Ground-state bootstrap of two planar rotors with dipole-like coupling

The angles φⱼ have period 2π, and nⱼ = −i ∂/∂φⱼ has no cut-off. H = n₁² + n₂² + V, with
  V = −6 cos(φ₁ + φ₂) − 2 cos(φ₁ − φ₂).
Bound the ground energy E₀ on both sides.

Bounds are rounded outwards (lower ones down, upper ones up). Gaps and growth factors come from the printed numbers.

The ground state is invariant under (φ₁, φ₂) → (−φ₁, −φ₂), (φ₁, φ₂) → (φ₁ + π, φ₂ + π) and (φ₁, φ₂) → (φ₂, φ₁). For an angle θ, write i[H, θ] = 2κm with [θ, m] = i, and V′ = i[m, V]. The stationarity of m sin tθ is the recursion 2κt⟨m cos tθ m⟩ = ⟨V′ sin tθ⟩ − ½κt³⟨cos tθ⟩. For instance, at t = 1:
  θ = φ₁ + φ₂: κ = 2, m = 0.5n₁ + 0.5n₂, V′ = 6 sin(φ₁ + φ₂)
    ⟨m cos θ m⟩ = 0.75 − 0.25⟨cos(φ₁ + φ₂)⟩ − 0.75⟨cos(2φ₁ + 2φ₂)⟩
  θ = φ₁ − φ₂: κ = 2, m = 0.5n₁ − 0.5n₂, V′ = 2 sin(φ₁ − φ₂)
    ⟨m cos θ m⟩ = 0.25 − 0.25⟨cos(φ₁ − φ₂)⟩ − 0.25⟨cos(2φ₁ − 2φ₂)⟩

For a real periodic F, H is the local energy ε = (H exp F)/exp F plus a positive form in the operators ∂ⱼ − ∂ⱼF. Take
  F = 1.1 cos(φ₁ + φ₂) + 0.6 cos(φ₁ − φ₂)
  ∂₁F = −1.1 sin(φ₁ + φ₂) − 0.6 sin(φ₁ − φ₂)
  ∂₂F = −1.1 sin(φ₁ + φ₂) + 0.6 sin(φ₁ − φ₂)
  ε = −1.57 − 3.8 cos(φ₁ + φ₂) − 0.8 cos(φ₁ − φ₂) + 1.21 cos(2φ₁ + 2φ₂) + 0.36 cos(2φ₁ − 2φ₂)
A sum of squares proves ε ≥ −4.86, so E₀ ≥ −4.86. With more harmonics,
  F = 1.42 cos(φ₁ + φ₂) + 0.74 cos(φ₁ − φ₂) − 0.07 cos(2φ₁ + 2φ₂) − 0.04 cos(2φ₁ − 2φ₂)
  ε = −2.59 − 2.7624 cos(φ₁ + φ₂) − 0.4016 cos(φ₁ − φ₂) + 1.4564 cos(2φ₁ + 2φ₂) + 0.2276 cos(2φ₁ − 2φ₂) − 0.3976 cos(3φ₁ + 3φ₂) − 0.1184 cos(3φ₁ − 3φ₂) + 0.0196 cos(4φ₁ + 4φ₂) + 0.0064 cos(4φ₁ − 4φ₂)
Now ε ≥ −4.6, so E₀ ≥ −4.6.

At level L, an operator O combines products of up to L of V's exponentials, and of up to L − 1 with one nⱼ. Every state has ⟨O†O⟩ ≥ 0, and the ground state is stationary and has ⟨O†[H, O]⟩ ≥ 0 too. The least and greatest ⟨H⟩ that they allow bound E₀, by exactly checked semidefinite duals. The gap is from the lower bound to the best trial energy, relative to the zero-point energy, E₀ − min V ≈ 3.56.

L | operators | lower, from ⟨O†O⟩ alone | lower | upper | gap | seconds
1 | 7 | −4.85 | −4.75 | none | 0.087 | 0.09
2 | 23 | −4.478 | −4.4461 | −3.65 | 0.0013 | 0.2
3 | 51 | −4.4479 | −4.441452 | −4.28 | 1.7×10⁻⁵ | 0.7

Trial states give E₀ ≤ −4.26 (a product state) and E₀ ≤ −4.441393 (all |nⱼ| ≤ 15). The bootstrap's upper bound can't pass about −4.411, the ground energy with n shifted by (0, 0.5), whose commutators are the same. With constraints left out at level 2:

restriction | lower | distance from the best trial energy grows by
no exponential multiplies an nⱼ | −4.518 | ×16
only multiples of one term's angle | −4.4461 | ×1.0
no product of two exponentials | −4.494 | ×11
no new operator uses φ₁ + φ₂ | −4.63 | ×40
no new operator uses φ₁ − φ₂ | −4.57 | ×27

The constraints bound other means too. The last two columns are uncertified.

mean of | certified at level 2, with ⟨H⟩ ≤ the trial energy | an optimum of ⟨O†O⟩ ≥ 0 at level 1 | product state
cos(φ₁ − φ₂) | [0.596, 0.639] | 0.65 | 0.75
cos(φ₁ + φ₂) | [0.7926, 0.7973] | 0.80 | 0.75
n₁² | [0.763, 0.806] | 0.62 | 0.86
n₁n₂ | [0.281, 0.324] | 0.25 | 0 within 10⁻⁴

The harmonic approximation min V + ½Σω, with min V ≈ −8 and ω ≈ 2.83, 4.90, gives −4.135, which is provably too high.